A Landau-level droplet of five spin-polarized fermions at L = 33 with second-level Coulomb repulsion: bounds from smaller clusters

Five spin-polarized fermions in the plane are restricted to one Landau level, with orbitals of angular momentum 0, 1, 2, … and total angular momentum L = 33, which leaves 291 states. A pair of relative angular momentum m (odd) has the energy V_m = [(2m − 1)!!/(2m)!!] (8m − 3)(8m − 11)/[16(2m − 1)(2m − 3)], which is 1/r in the n = 1 level, scaled. Bound the least interaction energy E.

Bounds are rounded outwards (lower ones down, upper ones up), the certificate's constant down, and the first term of each S(x) up. Gaps come from the printed numbers.

The energy is Σ V_m n_m, where n_m ≥ 0 is the mean number of pairs with that m, so conditions on the n_m bound it from below. The m of the 10 pairs sum to 5/2 times the part of L that isn't in the centre of mass, so Σ m n_m ≤ 5·33/2 = 82.5, a mean m ≤ 33/4. The optimum, on the convex hull of V_m, is n₇ = 3.75 and n₉ = 6.25, with V₇ ≈ 0.2184 and V₉ ≈ 0.1913, so E ≥ 3.75·0.2184 + 6.25·0.1913 → 2.01.

The guiding-centre structure factor at wave number √x is a mean square. Averaged over directions, that says S(x) = 2.5 exp(x/2) + Σ n_m L_m(x) ≥ 0, with Laguerre's L_m. With the first term rounded up, that optimum has S(0.4) ≈ 3.06 + 3.75·(−0.458) + 6.25·(−0.492) ≈ −1.7. Imposing it at 19 points up to x = 5 gives 2.21, at n₅ ≈ 5.48, n₇ ≈ 1.53, n₁₃ ≈ 0.245 and n₁₅ ≈ 2.75 (rounded afterwards). The rounded certificate is V_m ≥ 0.3719 − 0.0137 m + 0.0882 L_m(0.4) + 0.0334 L_m(0.5) for m = 1, 3, …, 33, so E ≥ 10·0.3719 − 0.0137·82.5 − 0.0882·3.06 − 0.0334·3.22 ≥ 2.21.

Clusters give another bound. Let e_k(M) be the least energy of k particles with angular momentum M. Any k of the five have the same energy per pair as the whole, and a mean internal M ≤ 33(k − 1)/4, so the lower convex hull of e_k over all M ≤ 33 bounds that energy. Only M near the mean are listed, but the hull also takes in the others, bounded by diagonalization or by the hull for k − 1.
k = 3, mean M ≤ 33/2: for M = 12 to 21, e₃ ≥ 0.7437, 0.7437, 0.7316, 0.6518, 0.6518, 0.6419, 0.5885, 0.5885, 0.5809, 0.5409. The hull rests on M = 15 and 18, so E ≥ (10/3)·[(1/2)·0.6518 + (1/2)·0.5885] ≥ 2.06.
k = 4, mean M ≤ 99/4: for M = 20 to 29, e₄ ≥ 1.5417, 1.5102, 1.4134, 1.4134, 1.388, 1.3693, 1.2803, 1.2803, 1.2626, 1.2495. The hull rests on M = 22 and 26, so E ≥ (10/6)·[(5/16)·1.4134 + (11/16)·1.2803] ≥ 2.20.

From above, the best single configuration, in the orbitals 3, 6, 7, 8, 9, has n₁, n₃, …, n₁₅ ≈ 1.85, 0.99, 0.98, 1.19, 1.50, 1.19, 0.98, 0.96 and, from all its unrounded n_m, E ≤ 2.58. Diagonalization gives 0.66, 1.12, 2.02, 1.90, 1.23, 0.91, 0.73, 0.58 and E ≤ 2.36.
bound | largest matrix | E ≥ | gap/2.36 | time
pairs | 1 | 2.01 | 15% | –
pairs and S(x) | 1 | 2.21 | 6.4% | 9 ms
k = 3 | 37 | 2.06 | 13% | 20 ms
k = 4 | 225 | 2.20 | 6.8% | 70 ms

For L = 30 to 35, the best of these methods, rerun at each L, put E in [2.33, 2.46], [2.29, 2.45], [2.24, 2.40], [2.21, 2.36], [2.18, 2.32], [2.14, 2.26].